Is the CCSD density matrix that of any state? Ammonia oxide (H₃NO) with N–O at 2.6 Å, (8e, 8o)

The model geometry is C3v, with these bond lengths in Å: N–O 1.31; each N–H 1.05. Angle: H1–N–H2 103°. From there N–O is set to 2.6 Å, the pieces moving rigidly. H is the Coulomb Hamiltonian of 8 electrons in the 8 natural orbitals of a ¹A′ CASSCF/cc-pVDZ solution, with 5 inner orbitals (4 a′, 1 a″) kept full. This finite model is defined by its integrals in double precision, and its lower bounds say nothing about the continuum.

Orbitals (Cs labels; main atomic weights; outer means beyond the valence shells):
1 (a′): σ(N–H); N 2s 71%, H 1s 26%
2 (a′): on N; N 2p 83%, H 1s 13%
3 (a′): σ(N–H1); N 2p 60%, H1 1s 26%
4 (a″): σ(N–H2, N–H3); N 2p 60%, H2/H3 1s 39%
5 (a′): σ*(N–H1); H1 1s 37%, N 2p 35%
6 (a″): σ*(N–H2, N–H3); H2/H3 1s 56%, N 2p 35%
7 (a′): σ*(N–H); H 1s 35%, N 2s 14%, non-valence 32%
8 (a′): partly outer

The determinant Φ with occupations |22220000⟩ lies at −130.8684 hartree. E is H's lowest singlet eigenvalue, in millihartree (mEh) from there, and −E will be called the correlation energy. Which positivity conditions do the CCSD moments break, and does that take the CCSD energy below E?

Energy bounds are rounded outwards (lower ones down, upper ones up), and the Hartree–Fock, MP2, CCSD and CCSD(T) energies towards E. The bounds' gaps, and the percentages that follow, come from the printed numbers.

⟨H⟩ is linear in the one- and two-electron density matrices (the moments), so its minimum under conditions that every state obeys is a lower bound, here certified in interval arithmetic. The minimizing moments are called the optimum. With annihilators a, occupations n = a†a and their total N, ⟨B†B⟩ ≥ 0 for any linear combination B of monomials aa (D), a†a† (Q) or a†a (G). For aaa (T1) or a†aa (T2), the three-electron terms cancel in ⟨B†B + BB†⟩ ≥ 0. The moments are spin-invariant, and obey the sum rules ⟨X(N − 8)⟩ = ⟨XS_z⟩ = 0 for X = 1 or a†a.

Full CI (924 ¹A′ functions) gives a state Ψ with the leading weights |22220000⟩ 0.954, |21121010⟩ 0.0047, |21210110⟩ 0.0047, |22022000⟩ 0.0045, |22200200⟩ 0.0045, |22111100⟩ 0.0043. Ψ proves E ≤ −111.906 and is numerically exact, so a lower bound's gap to that is its own slack. MP2, CCSD (iterated from the CISD amplitudes) and CCSD(T) are floating-point values for the same H, on the restricted Hartree–Fock solution that Φ relaxes to. Its HOMO–LUMO gap is 1.14 hartree. In mEh from Φ, it lies at −0.238, MP2 at −100.526, CCSD at −111.141 and CCSD(T) at −111.466.

The CCSD moments are symmetrized matrix elements between its left (Λ) and right states. They obey the sum rules and give its energy, but since the two states differ, squares need not be positive. Like the optima, they are uncertified. In this selection, n with no arrow counts both spins, and S is an orbital's spin.
rounded mean of | Ψ | CCSD | DQG+T1+T2 | DQG
n₁ | 1.984 | 1.985 | 1.984 | 1.978
n₂ | 1.975 | 1.976 | 1.975 | 1.973
n₃, n₄ | 1.973 | 1.974 | 1.973 | 1.970
n₅, n₆ | 0.026 | 0.025 | 0.026 | 0.030
n₇ | 0.024 | 0.024 | 0.025 | 0.027
n₈ | 0.018 | 0.017 | 0.018 | 0.022
a†₅↑a†₅↓a₃↓a₃↑ | −0.069 | −0.068 | −0.069 | −0.072
a†₇↑a†₇↓a₂↓a₂↑ | −0.056 | −0.056 | −0.056 | −0.062
a†₈↑a†₈↓a₁↓a₁↑ | −0.030 | −0.030 | −0.030 | −0.003
S₂·S₇ | −0.007 | −0.007 | −0.007 | −0.005
S₁·S₈ | −0.004 | −0.004 | −0.004 | −0.004

An eigenvalue is the least value of a condition's mean square over B with coefficients of norm 1. For the CCSD moments:
condition | eigenvalue | its operator B
D | −0.00006 | 0.51 a₅↓a₅↑ − 0.51 a₆↓a₆↑ + 0.48 a₇↓a₅↑ − 0.48 a₇↑a₅↓ + …
Q | −0.00006 | 0.57 a†₂↑a†₃↓ − 0.57 a†₂↓a†₃↑ − 0.30 a†₃↑a†₃↓ + 0.30 a†₄↑a†₄↓ + 0.29 a†₁↑a†₃↓ + …
G | −0.00006 | 0.51 a†₂↑a₅↓ − 0.47 a†₃↑a₅↓ + 0.47 a†₄↑a₆↓ − 0.46 a†₃↑a₇↓ + 0.28 a†₁↑a₅↓ + …
T1 | above −10⁻⁵ | –
T2 | above −10⁻⁵ | –

CCSD violates D, for example on orbitals 3 [σ(N–H1)], 4 [σ(N–H2, N–H3)], 5 [σ*(N–H1)] and 6 [σ*(N–H2, N–H3)]. Take B₁ = a₄↑a₃↑ and B₂ = a₆↑a₅↑.
rounded mean of | Ψ | CCSD
B₁†B₁ = n₃↑n₄↑ | 0.973966 | 0.974332
B₂†B₂ = n₅↑n₆↑ | 0.000644 | 0.000374
B₁†B₂ = a†₃↑a†₄↑a₆↑a₅↑ | −0.020125 | −0.019613
In the last column the cross term's size exceeds the Cauchy–Schwarz limit √(0.974332×0.000374) = 0.019089. For B = B₁ + 44B₂, ⟨B†B⟩ = 0.974332 + 1936×0.000374 − 88×0.019613 = −0.027548, against 0.449750 in Ψ.

CCSD violates Q, for example on orbitals 3 [σ(N–H1)], 4 [σ(N–H2, N–H3)], 5 [σ*(N–H1)] and 6 [σ*(N–H2, N–H3)]. Take B₁ = a†₅↑a†₆↑ and B₂ = a†₃↑a†₄↑.
rounded mean of | Ψ | CCSD
B₁†B₁ = (1−n₅↑)(1−n₆↑) = 1 − n₅↑ − n₆↑ + n₅↑n₆↑ | 0.974689 | 0.975059
B₂†B₂ = (1−n₃↑)(1−n₄↑) = 1 − n₃↑ − n₄↑ + n₃↑n₄↑ | 0.000652 | 0.000374
B₁†B₂ = a₆↑a₅↑a†₃↑a†₄↑ = a†₃↑a†₄↑a₆↑a₅↑ | −0.020125 | −0.019613
In the last column the cross term's size exceeds the Cauchy–Schwarz limit √(0.975059×0.000374) = 0.019096. For B = B₁ + 44B₂, ⟨B†B⟩ = 0.975059 + 1936×0.000374 − 88×0.019613 = −0.026821, against 0.465961 in Ψ.

The lower bounds L are:
conditions | L | gap over −E | seconds
DQ | −791.921 | 608% | 0.1
DQG | −124.921 | 12% | 0.3
DQG+T1 | −115.814 | 3.5% | 0.6
DQG+T1+T2 | −112.284 | 0.34% | 4.1
Each comes with an identity ⟨H⟩ − L = a sum of squares, which holds for any moments that obey the sum rules. Split by condition, the certificates found give, in mEh:
certificate | moments | D | Q | G | T1 | T2 | rounding | ⟨H⟩ − L
DQ | Ψ | 340.729 | 339.285 | – | – | – | 0.001 | 680.015
DQ | CCSD | 341.167 | 339.613 | – | – | – | 0.000 | 680.780
DQG | Ψ | 1.254 | 1.658 | 10.103 | – | – | 0.000 | 13.015
DQG | CCSD | 1.223 | 1.610 | 10.946 | – | – | 0.001 | 13.780
DQG+T1 | Ψ | 0.118 | 0.163 | 1.336 | 2.291 | – | 0.000 | 3.908
DQG+T1 | CCSD | 0.079 | 0.052 | 2.280 | 2.262 | – | 0.000 | 4.673
DQG+T1+T2 | Ψ | 0.003 | 0.003 | 0.127 | 0.001 | 0.244 | 0.000 | 0.378
DQG+T1+T2 | CCSD | 0.000 | −0.001 | 0.685 | 0.001 | 0.459 | −0.001 | 1.143

CCSD is at least 0.765 mEh above E (about 0.68% of −E), although no state has its moments. CCSD(T) is at least 0.440 mEh above E (about 0.39% of −E). MP2 is at least 11.380 mEh above E (about 10% of −E).